10 repelling beads joined by 9 springs into a tree

Classical beads a to j move in three dimensions. Each of the springs ab, bc, bg, bh, bi, bj, cd, de, df has the energy r²/2, and each of the 45 pairs of beads adds 1/r², r being their distance. Springs can cross. Enclose the lowest energy E₀.

Bounds are rounded outwards (lower ones down, upper ones up), the best c down, and energies in other dimensions up. Unless stated otherwise, gaps come from the printed bounds, and shares of the gap are rounded so that they add up.

For any w > 0, 1/r² ≥ m(w) − wr²/2 with m = √(2w), and equality at w = 2/r⁴. Giving each pair a weight w leaves Σ m(w) plus a quadratic form in the positions, with the matrix Ω = L − L(w), where L is the springs' graph Laplacian and L(w) that of the weights. So Ω ⪰ 0 proves E₀ ≥ Σ m(w).

Equal weights. The degrees are 1, 6, 2, 3, 1, 1, 1, 1, 1, 1, and det(λ − L) = λ(λ − 1)⁵(λ⁴ − 13λ³ + 50λ² − 58λ + 10). Its lowest nonzero root, 0.20759, must cover the eigenvalue 10w of L(w), so w = 0.02075 (rounded down) and E₀ ≥ 9.16.

Paths. There are 9, 19, 7, 10 pairs at graph distances D = 1, 2, 3, 4. Try w = c/D⁴. By Cauchy–Schwarz a pair's r² is at most D times the sum of r² along a shortest path, so it loads each spring there by c/D³, shared equally among such paths. The loads, divided by c, are
bc: 1 + 6/8 + 7/27 + 10/64 = 2.1655
cd: 1 + 3/8 + 7/27 + 10/64 = 1.7905
ab bg bh bi bj: 1 + 5/8 + 1/27 + 2/64 = 1.6933
de df: 1 + 2/8 + 1/27 + 5/64 = 1.3652
Loads up to 1 keep Ω ⪰ 0, so c ≈ 0.4618. The unrounded c gives m ≈ 0.9610, 0.2403, 0.1068, 0.0601 and E₀ ≥ 14.56. Testing Ω directly allows c = 0.5911, for 16.47.

Free weights. E is convex in the Gram matrix of the beads, so its minimum in 9 dimensions is easy to find, and its unrounded distances give the best w, here rounded down.
pairs | D | r | w | m | r in 3D
ab bg bh bi bj | 1 | 1.430 | 0.478 | 0.9778 | 1.44–1.46
bc | 1 | 1.597 | 0.307 | 0.7836 | 1.62
cd | 1 | 1.436 | 0.47 | 0.9695 | 1.44
de df | 1 | 1.305 | 0.689 | 1.1739 | 1.31
ac cg ch ci cj | 2 | 2.405 | 0.0597 | 0.3455 | 2.24–3.08
ag ah ai aj gh gi gj hi hj ij | 2 | 2.182 | 0.0882 | 0.4200 | 1.98–2.87
bd | 2 | 3.032 | 0.0236 | 0.2173 | 3.06
ce cf | 2 | 2.465 | 0.0541 | 0.3289 | 2.48
ef | 2 | 2.053 | 0.112 | 0.4733 | 2.04
ad dg dh di dj | 3 | 3.674 | 0.0109 | 0.1476 | 3.47–4.53
be bf | 3 | 3.973 | 0.00802 | 0.1266 | 4.01
ae af eg eh ei ej fg fh fi fj | 4 | 4.549 | 0.00466 | 0.0965 | 4.10–5.44
Ω has the diagonal 0.089, 3.263, 0.816, 1.074, 0.114, 0.114, 0.089, 0.089, 0.089, 0.089, and exact elimination finds only the positive pivots 0.09, 0.211, 0.217, 0.316, 0.001, 0.0006, 0.0008, 0.0007, 0.0005. So E₀ ≥ 18.22. Weights of 14 digits (<0.01 s) give 18.23, and with the best of 150 descents in 3D,
18.23 ≤ E₀ ≤ 18.52.

Relative to the upper bound, the gap is 51% with equal weights, 21% with paths, 11% with the best c and 1.6% with free weights. The relaxed optimum spans 6 dimensions (numerically), with Σx² = 31.0, 2.38, 2.38, 2.38, 2.38, 2.11 along its principal axes. The trial has Σx² = 33.0, 6.18, 4.12. Of the gap, from unrounded values, 0.1% is the quadratic form Ω, and the tangents lose 99.9%, led by the rows of ag (64.4%), ac (21.2%) and ae (7.5%). The best energies found in 1D (28.32) and in 2D (19.51) obey the same bound.